Moment hierarchy for the spin-1/2 Heisenberg model on the frustrated bilayer kagome lattice, J = (1, 0.8, 0.3)

Spins 1/2 sit on the infinite frustrated bilayer kagome lattice. Its 2D cell has six sites (A1 to A6), and A3(−1,1) is A3 shifted by (−1,1) cells. Each cell's 27 bonds form three symmetry classes:
class 1, J₁ = 1: A1–A3, A1–A3(−1,1), A1–A5, A1–A5(0,1), A2–A4, A2–A4(1,−1), A2–A6, A2–A6(1,0), A3–A5, A3–A5(1,0), A4–A6, A4–A6(0,1) (in a layer, making separate nets)
class 2, J₂ = 0.8: A1–A4, A2–A3, A5–A6 (rungs, making dimers)
class 3, J₃ = 0.3: A1–A2, A1–A2(−1,1), A1–A6, A1–A6(0,1), A2–A5, A2–A5(1,0), A3–A4, A3–A4(1,−1), A3–A6, A3–A6(1,0), A4–A5, A4–A5(0,1) (diagonals between the layers, making a connected net)
H = Σ J Sᵢ·Sⱼ counts each bond once, with ħ = 1. Bound the ground-state energy per site, e.

Bounds and proved ranges are rounded outwards (lower ends down, upper ends up), and a tiny safety margin can shift even round values. Gaps and percentages come from the printed numbers.

Let c₁, c₂, c₃ be the means of ⟨S·S⟩ over each class. Then e = 2c₁ + 0.4 c₂ + 0.6 c₃. Adding angular momenta shows c₁ + c₂ + c₃ ≥ −3/4 on a triangle (A1, A2, A4), 3c₁ ≥ −3/4 on a triangle (A1, A3, A5) and 4c₁ + 2c₂ + 4c₃ ≥ −3/2 on a 5-site simplex (A1, A2, A4, A5, A6). Multiplying by 0.2, 7/15 and 0.1 and summing gives e ≥ −0.6500.

Any state bounds e from above. These repeat a unit along the given cell vectors, perhaps with commuting or disjoint gates on top, so that interval arithmetic can evaluate them on the infinite lattice.
optimized unit | repeated by | e ≤
six unentangled spins | (1,0) (0,1) | −0.275 + 10⁻⁶
six spins with 27 commuting gates exp(−iθSᶻSᶻ), one a bond, in local axes | (1,0) (0,1) | −0.4095
two 12-site clusters | (2,−4) (1,0) | −0.4366
two 12-site clusters joined by three 4-site and four 3-site gates | (2,−4) (1,0) | −0.4584

The matrix ⟨P†Q⟩ over any list of operators is positive semidefinite in every state. A ground state averaged over symmetries keeps its energy, so entries can be equated under translations and 24 point operations, and many vanish or coincide by spin symmetries and time reversal. Optimizing over the remaining entries, or moments, is a semidefinite program, whose dual certificate is verified in interval arithmetic. The list is centred on A1, with 1 included, and reach is the sum of an operator's sites' distances from the centre, in bonds. For example, with A1, A3, A4 as sites 0 to 2, the matrix's real part, summed over components, includes
P \ Q | S₀ | S₁ | S₂ | iS₀×S₁ | iS₀×S₂
S₀ | 3/4 | c₁ | c₂ | −c₁ | −c₂
S₁ | c₁ | 3/4 | c₃ | c₁ | 0
S₂ | c₂ | c₃ | 3/4 | 0 | c₂
iS₀×S₁ | −c₁ | c₁ | 0 | 3/8 − (1/2)c₁ | (1/2)c₃
iS₀×S₂ | −c₂ | 0 | c₂ | (1/2)c₃ | 3/8 − (1/2)c₂

rung | operators added (how many) | moments | e ≥ | relative gap to −0.4584 | uncertified c₁, c₂, c₃ | seconds
1 | Sᵢ to reach 1 (10) | 7 | −0.8251 | 80% | −0.38, −0.75, 0.38 | <0.1
2 | Sᵢ to reach 3 (54) | 41 | −0.8251 | 80% | −0.38, −0.75, 0.38 | <0.1
3 | Sᵢ·Sⱼ on bonds to reach 3 (61) | 159 | −0.5834 | 27% | −0.25, −0.31, 0.07 | 0.1
4 | Sᵢ×Sⱼ on bonds to reach 4 (85) | 492 | −0.5529 | 21% | −0.24, −0.29, 0.09 | 0.5
5 | rank-2 SᵢSⱼ on bonds to reach 3 (61) | 492 | −0.5519 | 20% | −0.24, −0.28, 0.08 | 0.5
6 | products of spins two steps apart to reach 2 (96) | 1021 | −0.5404 | 18% | −0.23, −0.34, 0.09 | 2
7 | three-spin products to reach 2 (144) | 1331 | −0.5186 | 13% | −0.22, −0.34, 0.09 | 4
8 | Sᵢ·Sⱼ on bonds to reach 7 (283); Sᵢ×Sⱼ on bonds to reach 6 (203); rank-2 SᵢSⱼ on bonds to reach 7 (283); products of spins two steps apart to reach 4 (456) | 6768 | −0.5111 | 11% | −0.21, −0.36, 0.09 | 230
Rank 2 is the symmetric traceless part of the tensor product, and pairs two steps apart get all three products. Three-spin products live on connected triples, as Sᵢ(Sⱼ·Sₖ) and Sᵢ·(Sⱼ×Sₖ). The levels of a bond require −c₃ ≥ −0.25, but rungs 1 and 2 have −0.38 and −0.38. Rung 3 has −0.07.

Starting from rung 7's −0.5186, each group of operators is either dropped or extended by one shell, and the extensions' gains were used to choose rung 8:
operators | e ≥ if dropped | next reach (how many) | moments | e ≥ if extended
Sᵢ | −0.5257 | 4 (90) | 1995 | −0.5185
Sᵢ·Sⱼ on bonds | −0.5189 | 4 (85) | 1464 | −0.5182
Sᵢ×Sⱼ on bonds | −0.5279 | 5 (149) | 1983 | −0.5126
rank-2 SᵢSⱼ on bonds | −0.5186 | 4 (85) | 1464 | −0.5186
products of spins two steps apart | −0.5209 | 3 (240) | 1979 | −0.5160
three-spin products | −0.5404 | not run | – | –
Dropping three-spin products costs most, 0.0218 or 36% of that rung's gap. Of the extensions that were run, that of Sᵢ×Sⱼ on bonds gains most, 0.006 or 10% of that rung's gap. Adding Sᵢ·Sⱼ on bonds gained 0.2417 at first, but only 0.0003 of that is lost by dropping them now.

Rung 8 raises the −0.6500 worked out above to −0.5111, with a separate certificate that isn't printed. So −0.5111 ≤ e ≤ −0.4584, which is 0.1834 to 0.2361 below the unentangled state's −0.275. Diagonalizing 18 sites with periods (1,1) (1,−2) gives an uncertified −0.5069. Minimizing and maximizing a mean under rung 7 and e ≤ −0.4584 bounds it too.
symmetry-averaged mean | rung 8, uncertified | best trial state | proved range
c₁ | −0.212 | −0.174 | −0.240 to −0.130
c₂ | −0.359 | −0.422 | −0.649 to 0.166
c₃ | 0.094 | 0.096 | −0.116 to 0.137
S·S on A1–A3(−1,0) (2 steps) | 0.045 | not run | −0.156 to 0.232
S·S on A1–A1(0,1) (2 steps) | 0.045 | not run | −0.158 to 0.232
S·S on A1–A1(1,0) (3 steps) | −0.024 | not run | ≥ −0.425
S·S on A1–A4(1,0) (3 steps) | 0.021 | not run | not run
S·S on A1–A1(1,1) (4 steps) | −0.007 | not run | not run

At other values of J₂, rung 7 and a state with commuting gates, its repeating unit and angles chosen afresh for each row, give these bounds, beside the rung's uncertified means:
J₂ | e ≥ | e ≤ | relative gap | c₁ | c₂ | c₃ | S·S on A1–A3(−1,0)
0.2 | −0.5081 | −0.4146 | 23% | −0.23 | 0.18 | −0.12 | 0.04
0.4 | −0.4930 | −0.3951 | 25% | −0.23 | 0.11 | −0.08 | 0.04
0.6 | −0.4926 | −0.3829 | 29% | −0.23 | −0.15 | 0.02 | 0.04
1 | −0.5585 | −0.4434 | 26% | −0.20 | −0.45 | 0.11 | 0.05
1.2 | −0.6071 | −0.4892 | 24% | −0.18 | −0.52 | 0.12 | 0.05
1.6 | −0.7208 | −0.6055 | 19% | −0.15 | −0.61 | 0.11 | 0.04